A particle in a polyiamond of 21 triangles

▼A ▲B ▼C ▲D ·· ▲E ·· ▲F
·· ·· ▲G ▼H ▲I ▼J ▲K ▼L
·· ▲M ▼N ▲O ▼P ▲Q ▼R ··
▲S ▼T ▲U ·· ·· ·· ·· ··

These equilateral triangles of side 1 are joined along their common edges. Bound the lowest eigenvalue λ₁ of the continuum −∇² with hard walls. Where is the particle?

Bounds are rounded outwards (lower ones down, upper ones up), and the tabulated levels μ are rounded down. Gaps come from the printed bounds.

The area is 21√3/4, so Faber–Krahn gives λ₁ ≥ 1.998. Along the three lattice directions, chord lengths ℓ are at most (4, 3, 3) in H; (3, 3, 3) in I, P and Q; (4, 3, 2) in D, G, M and N. Each chord costs at least π²/ℓ², |∇ψ|² is 2/3 of the three squared derivatives' sum, and no triangle, listed or not, has a smaller Σ1/ℓ² than the first, so λ₁ ≥ (2π²/3)(1/16 + 1/9 + 1/9) ≥ 1.873.

Crouzeix–Raviart functions are linear on each triangle and match only at edge midpoints. Their lowest level μ obeys μu = 16u − 4s, where s sums u over the other edges of an edge's two triangles. By Collatz–Wielandt, the largest s/u for any positive u on the 22 inner edges bounds μ from below:

edge | u | s | s/u ≤
AB | 2 | 6 | 3.000
BC | 6 | 2 + 17 = 19 | 3.167
CD | 17 | 6 + 49 = 55 | 3.236
DH | 49 | 17 + 54 + 87 = 158 | 3.225
EJ | 49 | 90 + 67 = 157 | 3.205
FL | 12 | 37 | 3.084
GH | 54 | 49 + 37 + 87 = 173 | 3.204
GN | 37 | 54 + 27 + 37 = 118 | 3.190
HI | 87 | 49 + 54 + 90 + 88 = 281 | 3.230
IJ | 90 | 49 + 87 + 88 + 67 = 291 | 3.234
IP | 88 | 87 + 90 + 55 + 53 = 285 | 3.239
JK | 67 | 49 + 90 + 37 + 41 = 217 | 3.239
KL | 37 | 12 + 67 + 41 = 120 | 3.244
KR | 41 | 67 + 37 + 29 = 133 | 3.244
MN | 27 | 37 + 13 + 37 = 87 | 3.223
MT | 13 | 27 + 6 + 6 = 39 | 3.000
NO | 37 | 37 + 27 + 55 = 119 | 3.217
OP | 55 | 88 + 37 + 53 = 178 | 3.237
PQ | 53 | 88 + 55 + 29 = 172 | 3.246
QR | 29 | 41 + 53 = 94 | 3.242
ST | 6 | 13 + 6 = 19 | 3.167
TU | 6 | 13 + 6 = 19 | 3.167

So μ ≥ 16 − 4×172/53 = 160/53, from PQ. Liu's bound 1/λ₁ ≤ 1/μ + (0.1893h)² allows for what such functions miss on triangles of side h. With h = 1 it gives λ₁ ≥ 2.724. From above, take a continuous piecewise linear ψ with these values on the lattice with h = 1/2, where dots lie on the wall:

 ·   ·   ·   ·   ·       ·       ·
   ·   0   0   1   ·   ·   ·   ·   ·
     ·   ·   ·   6   ·   6   ·   1   ·
           ·  10  15  15  12   5   ·
         ·   9  17  20  17   9   ·
       ·   4  10  13  13   9   ·
     ·   1   ·   ·   ·   ·   ·
   ·   0   0   ·
 ·   ·   ·   ·   ·

With Σψ² = 2469 and Σψψ′ = 5603 over neighbouring pairs, λ₁ ≤ 32(7407 − 5603)/(7407 + 5603) ≤ 4.438. On finer meshes, the same two methods give:

h | edges | μ | lower | upper | gap/upper | time
1/2 | 107 | 3.564 | 3.453 | 4.428 | 22% | 10 ms
1/4 | 466 | 3.7608 | 3.729 | 4.073 | 8.4% | 20 ms
1/8 | 1940 | 3.8395 | 3.831 | 3.961 | 3.3% | 50 ms
1/16 | 7912 | 3.8716 | 3.869 | 3.921 | 1.3% | 0.4 s (also bounding λ₂ to λ₅)

Given λ₂ ≥ 7.2 from the last mesh, Lehmann–Goerisch with 2037 quartic functions narrows this to 3.89476 ≤ λ₁ ≤ 3.89501.

From the largest down, the probabilities in the best trial state, and in brackets those of the Crouzeix–Raviart eigenvector at h = 1 (both uncertified), are I 23.8% (23.8%), P 18.5% (13.9%), J 11.5% (15.3%), H 10.4% (12.8%), K 7.2% (7.8%), O 5.9% (4.4%), Q 5.5% (3.8%), N 5.4% (3.2%), G 5.0% (4.1%), R 4.4% (2.7%), D 0.8% (2.7%), E 0.6% (2.4%) and the other nine together 1.0% (3.1%).